Do the charges −1, −1.2 and 1.2 bind at masses 1, 1 and 0.1?

In the 3D continuum (ħ = 1), three particles with masses 1, 1 and 0.1 and charges −1, −1.2 and 1.2 have
H = p₁²/2 + p₂²/2 + 5p₃² + 1.2/r₁₂ − 1.2/r₁₃ − 1.44/r₂₃.
E is the bottom of the spectrum at zero total momentum, with no exchange symmetry imposed.

Final and intermediate bounds are rounded outwards (lower ones down, upper ones up), with their coefficients rounded in the safe direction. Percentages come from the printed numbers.

1. The threshold. The atom 13 has reduced mass 1/11 and energy −18/275 and the atom 23 has reduced mass 1/11 and energy −648/6875, so binding means E < −648/6875 ≈ −0.09425.

2. One exponential. Any state's mean energy bounds E from above. Put r₁₂ = x + y, r₁₃ = x + z, r₂₃ = y + z, with volume r₁₂r₁₃r₂₃ dx dy dz. For the weight exp(−αx − βy − γz), let Π = αβγ. In units of 1/Π³, the overlap (the integral of 1) is 2(α + β + γ)(αβ + αγ + βγ) − 4Π, and the integral of 1/r₁₂ is 2α²β² + (α + β + γ)Π. By parts, ψ = e^(−F) has ⟨p²⟩ = ⟨∇²F⟩/2. Between two exponentials with exponents a, b and a′, b′ at a particle, its p² gives (a + b)(a′ + b′) − (ab′ + a′b)(1 − cos θ), with θ the angle there, and the integral of 1 − cos θ₁ is 4α²(β + γ). Take ψ = exp(−r₁₂/2 − 13r₂₃/2).
ψ² has (α, β, γ) = (1, 14, 13), Π = 182 and overlap 2·28·209 − 4·182 = 10976. 1/r₁₂ gives 2·14² + 5096 = 5488, 1/r₁₃ gives 2·13² + 5096 = 5434 and 1/r₂₃ gives 2·182² + 5096 = 71344.
Then p₁² gives (1/2)·5488 = 2744, p₂² gives (1/2)·5488 + (13/2)·71344 = 466480 and p₃² gives (13/2)·71344 = 463736. The kinetic energy is (1/2)·2744 + (1/2)·466480 + 5·463736 = 2553292 and the net attraction is −1.2·5488 + 1.2·5434 + 1.44·71344 = 102670.56.
Multiplying the exponents by λ gives ⟨H⟩ ≤ 232.63λ² − 9.3540λ. At λ ≈ 0.02010, E ≤ −9.3540²/(4·232.63) ≤ −0.09403. That is 0.24% above −648/6875.

3. Two exponentials. Take ψ = φ + 2χ/3, with φ = exp(r₁₂ − 7r₁₃ − 6r₂₃) and χ = exp(−r₁₂ − 8r₂₃).
φ² has (α, β, γ) = (12, 10, 26), Π = 3120 and overlap 2·48·692 − 4·3120 = 53952. 1/r₁₂ gives 2·120² + 149760 = 178560, 1/r₁₃ gives 2·312² + 149760 = 344448 and 1/r₂₃ gives 2·260² + 149760 = 284960.
Then p₁² gives −178560 + 7·344448 = 2232576, p₂² gives −178560 + 6·284960 = 1531200 and p₃² gives 7·344448 + 6·284960 = 4120896. The kinetic energy is (1/2)·2232576 + (1/2)·1531200 + 5·4120896 = 22486368 and the net attraction is −1.2·178560 + 1.2·344448 + 1.44·284960 = 609408.
φχ has (α, β, γ) = (7, 14, 21), Π = 2058 and overlap 2·42·539 − 4·2058 = 37044. 1/r₁₂ gives 2·98² + 86436 = 105644, 1/r₁₃ gives 2·147² + 86436 = 129654 and 1/r₂₃ gives 2·294² + 86436 = 259308. The three 1 − cos θ give 6860, 21952 and 37044.
Then p₁² gives 6·37044 − 7·6860 = 174244, p₂² gives 45·37044 + 2·21952 = 1710884 and p₃² gives 104·37044 − 56·37044 = 1778112. The kinetic energy is (1/2)·174244 + (1/2)·1710884 + 5·1778112 = 9833124 and the net attraction is −1.2·105644 + 1.2·129654 + 1.44·259308 = 402215.52.
χ² has (α, β, γ) = (2, 18, 16), Π = 576 and overlap 2·36·356 − 4·576 = 23328. 1/r₁₂ gives 2·36² + 20736 = 23328, 1/r₁₃ gives 2·32² + 20736 = 22784 and 1/r₂₃ gives 2·288² + 20736 = 186624.
Then p₁² gives 23328, p₂² gives 23328 + 8·186624 = 1516320 and p₃² gives 8·186624 = 1492992. The kinetic energy is (1/2)·23328 + (1/2)·1516320 + 5·1492992 = 8234784 and the net attraction is −1.2·23328 + 1.2·22784 + 1.44·186624 = 268085.76.
Relative to φ², the other two have the weights (4/3)·(520/343)³ ≈ 4.645863 and (4/9)·(65/12)³ ≈ 70.63400. The sums are about 1873800 for the norm, 649825000 for the kinetic energy and 21414000 for the attraction.
Multiplying the exponents by λ gives ⟨H⟩ ≤ 346.80λ² − 11.428λ. At λ ≈ 0.01648, E ≤ −11.428²/(4·346.80) ≤ −0.09414.

Result: E ≤ −648/6875, the threshold itself. The trial states reach only −0.09414, so they fail to prove binding. A large basis reaches −0.09661 (uncertified).

Second case. Three particles with masses 1, 1 and 0.1 and charges −1, −0.95 and 3/2 have
H = p₁²/2 + p₂²/2 + 5p₃² + 0.95/r₁₂ − 3/(2r₁₃) − 1.425/r₂₃.

1. The threshold. The atom 13 has reduced mass 1/11 and energy −9/88 and the atom 23 has reduced mass 1/11 and energy −3249/35200, so binding means E < −9/88 ≈ −0.10227. Far away, particle 2 feels −0.475/r, which guarantees some binding but not how much.

2. One exponential. Take ψ = exp(−r₁₂ − 3r₁₃ − 5r₂₃/2).
ψ² has (α, β, γ) = (8, 7, 11), Π = 616 and overlap 2·26·221 − 4·616 = 9028. 1/r₁₂ gives 2·56² + 16016 = 22288, 1/r₁₃ gives 2·88² + 16016 = 31504 and 1/r₂₃ gives 2·77² + 16016 = 27874.
Then p₁² gives 22288 + 3·31504 = 116800, p₂² gives 22288 + (5/2)·27874 = 91973 and p₃² gives 3·31504 + (5/2)·27874 = 164197. The kinetic energy is (1/2)·116800 + (1/2)·91973 + 5·164197 = 1850743/2 and the net attraction is −0.95·22288 + (3/2)·31504 + 1.425·27874 = 65802.85.
Multiplying the exponents by λ gives ⟨H⟩ ≤ 102.501λ² − 7.28875λ. At λ ≈ 0.03555, E ≤ −7.28875²/(4·102.501) ≤ −0.12957. That is 26.7% below −9/88.

3. Two exponentials. Take ψ = φ + 0.8χ, with φ = exp(−2r₁₂ − 7r₁₃ − 2r₂₃) and χ = exp(−2r₁₂ − 2r₁₃ − 7r₂₃).
φ² has (α, β, γ) = (18, 8, 18), Π = 2592 and overlap 2·44·612 − 4·2592 = 43488. 1/r₁₂ gives 2·144² + 114048 = 155520, 1/r₁₃ gives 2·324² + 114048 = 324000 and 1/r₂₃ gives 2·144² + 114048 = 155520.
Then p₁² gives 2·155520 + 7·324000 = 2579040, p₂² gives 2·155520 + 2·155520 = 622080 and p₃² gives 7·324000 + 2·155520 = 2579040. The kinetic energy is (1/2)·2579040 + (1/2)·622080 + 5·2579040 = 14495760 and the net attraction is −0.95·155520 + (3/2)·324000 + 1.425·155520 = 559872.
φχ has (α, β, γ) = (13, 13, 18), Π = 3042 and overlap 2·44·637 − 4·3042 = 43888. 1/r₁₂ gives 2·169² + 133848 = 190970, 1/r₁₃ gives 2·234² + 133848 = 243360 and 1/r₂₃ gives 2·234² + 133848 = 243360. The three 1 − cos θ give 20956, 20956 and 33696.
Then p₁² gives 36·43888 − 18·20956 = 1202760, p₂² gives 36·43888 − 18·20956 = 1202760 and p₃² gives 81·43888 − 53·33696 = 1769040. The kinetic energy is (1/2)·1202760 + (1/2)·1202760 + 5·1769040 = 10047960 and the net attraction is −0.95·190970 + (3/2)·243360 + 1.425·243360 = 1060813/2.
χ² has (α, β, γ) = (8, 18, 18), Π = 2592 and overlap 2·44·612 − 4·2592 = 43488. 1/r₁₂ gives 2·144² + 114048 = 155520, 1/r₁₃ gives 2·144² + 114048 = 155520 and 1/r₂₃ gives 2·324² + 114048 = 324000.
Then p₁² gives 2·155520 + 2·155520 = 622080, p₂² gives 2·155520 + 7·324000 = 2579040 and p₃² gives 2·155520 + 7·324000 = 2579040. The kinetic energy is (1/2)·622080 + (1/2)·2579040 + 5·2579040 = 14495760 and the net attraction is −0.95·155520 + (3/2)·155520 + 1.425·324000 = 547236.
Relative to φ², the other two have the weights 1.6·(144/169)³ ≈ 0.98979976 and 0.64·1³ = 0.64. The sums are about 114760.7 for the norm, 33718510 for the kinetic energy and 1435099 for the attraction.
Multiplying the exponents by λ gives ⟨H⟩ ≤ 293.816λ² − 12.5051λ. At λ ≈ 0.02128, E ≤ −12.5051²/(4·293.816) ≤ −0.13305.

Result: E ≤ −0.13305. The system is bound by at least 0.13305 − 9/88 ≥ 0.03077, or about 30.1% of the atom's binding energy. A large basis gives −0.14131 (uncertified), so the proof finds about 79% of the binding.
Step 3's state has ⟨1/r₁₂⟩ ≤ 0.0824, ⟨1/r₁₃⟩ ≈ 0.123 and ⟨1/r₂₃⟩ ≈ 0.112. So it stays below −9/88 while the coefficient of 1/r₁₂ is under 0.95 + 0.03077/0.0824 ≥ 1.32.